A quantum dot with 29 nuclei, in a field

An electron spin 1/2 has H = 300 Sᶻ + Σ A S·I (model values, MHz) with 1 × ⁷¹Ga (I = 3/2, A = 30), 4 × ⁷¹Ga (I = 3/2, A = 24) and 24 × ⁷⁵As (I = 3/2, A = 3). Bound the lowest energy E at M = Sᶻ + Σ Iᶻ = −31, 0 and 13.

Bounds are rounded outwards (lower ones down, upper ones up), and the pieces' minima and the coefficients in Hψ/ψ are rounded down. Gains and percentages come from the printed bounds.

A star of bonds has no sign problem, so by Perron–Frobenius each group's total spin K is maximal in the lowest state, K = (3/2, 6, 36). Give each a piece A S·K + βSᶻ − μm, with m = Sᶻ + Kᶻ. These sum to H − μM if Σβ = 300 + 2μ, and then E ≥ μM + the sum of their minima. Their lower Breit–Rabi levels are −A/4 − μm − ½√(A²(K+½)² + 2Aβm + β²), or AK/2 ± β/2 − μm in the stretched states m = ±(K+½). With μ = 0, β = (147, 153, 0) gives E ≥ −99.735 − 154.440 − 55.500 = −309.675 at every M.

Barta's bound is E ≥ min Hψ/ψ for any ψ > 0, with the off-diagonal elements made negative. View a group as 2K qubits with n up, and take ψ = Π zⁿ. To the diagonal energy, flip-flops add −Σ|A|z(2K − n)/2 with the electron up, and −Σ|A|n/(2z) with it down.

M = −31. The basis state Sᶻ = −1/2, Kᶻ = (3/2, 4, −36) gives E ≤ −(300 + 30×3/2 + 24×4 − 3×36)/2 = −166.5. With μ = −6 the minima are:
  A = 30, β = 34, at m = 1: −7.5 + 6 − ½√(60² + 2040 + 34²) ≥ −42.719
  A = 24, β = 116, at m = 5/2: −6 + 15 − ½√(156² + 13920 + 116²) ≥ −104.702
  A = 3, β = 138, at m = −73/2 (stretched): 54 − 69 − 219 ≥ −234.000
So E ≥ −42.719 − 104.702 − 234.000 + 186 = −195.421. With z = (1.6, 1.5, 0.081), Hψ/ψ is at least:
  electron up, Σn = 12: −295.248 + 39n₁ + 30n₂ + 1.621n₃, least at (0, 0, 12): −275.796
  electron down, Σn = 13: −1.5 − 24.375n₁ − 20n₂ − 20.019n₃, least at (3, 0, 10): −274.815
So E ≥ −275.796 by Barta. Diagonalizing 95 states certifies [−185.441, −185.440], with ⟨Kᶻ⟩ ≈ (1.13, 3.97, −35.66).

M = 0. The basis state Sᶻ = −1/2, Kᶻ = (3/2, 6, −7) gives E ≤ −(300 + 30×3/2 + 24×6 − 3×7)/2 = −234. With μ = −1.5 the minima are:
  A = 30, β = 61, at m = 1: −7.5 + 1.5 − ½√(60² + 3660 + 61²) ≥ −58.396
  A = 24, β = 22, at m = 11/2: −6 + 8.25 − ½√(156² + 5808 + 22²) ≥ −85.255
  A = 3, β = 214, at m = −19/2: −0.75 − 14.25 − ½√(109.5² − 12198 + 214²) ≥ −121.758
So E ≥ −58.396 − 85.255 − 121.758 = −265.409. With z = (1.8, 1.8, 1.8), Hψ/ψ is at least:
  electron up, Σn = 43: −533.1 + 42n₁ + 33.6n₂ + 4.2n₃, least at (0, 0, 43): −352.5
  electron down, Σn = 44: −1.5 − 23.334n₁ − 18.667n₂ − 2.334n₃, least at (3, 12, 29): −363.192
So E ≥ −363.192 by Barta. Diagonalizing 104 states certifies [−249.84, −249.83], with ⟨Kᶻ⟩ ≈ (1.36, 5.41, −6.31).

M = 13. The basis state Sᶻ = −1/2, Kᶻ = (3/2, 6, 6) gives E ≤ −(300 + 30×3/2 + 24×6 + 3×6)/2 = −253.5. With μ = −1.2 the minima are:
  A = 30, β = 73.6, at m = 1: −7.5 + 1.2 − ½√(60² + 4416 + 73.6²) ≥ −64.251
  A = 24, β = 33, at m = 11/2: −6 + 6.6 − ½√(156² + 8712 + 33²) ≥ −91.782
  A = 3, β = 191, at m = 15/2: −0.75 + 9 − ½√(109.5² + 8595 + 191²) ≥ −111.193
So E ≥ −64.251 − 91.782 − 111.193 − 15.6 = −282.826. With z = (2, 2, 3.2), Hψ/ψ is at least:
  electron up, Σn = 56: −722.1 + 45n₁ + 36n₂ + 6.3n₃, least at (0, 0, 56): −369.3
  electron down, Σn = 57: −1.5 − 22.5n₁ − 18n₂ − 1.969n₃, least at (3, 12, 42): −367.698
So E ≥ −369.3 by Barta. Diagonalizing 104 states certifies [−267.67, −267.66], with ⟨Kᶻ⟩ ≈ (1.39, 5.56, 6.51).

Each bound's distance from the upper end of E's enclosure, relative to that end's gain below the basis state. The last two bounds optimize a log ψ that is quadratic in the n's:
M | gain | pieces | Barta | quadratic, lower | quadratic, upper
−31 | 18.94 | 53% | 477% | −186.40 (5.1%) | −185.428 (0.063%)
0 | 15.83 | 98.4% | 716% | −258.49 (55%) | −249.69 (0.88%)
13 | 14.16 | 107% | 718% | −275.47 (55%) | −267.55 (0.78%)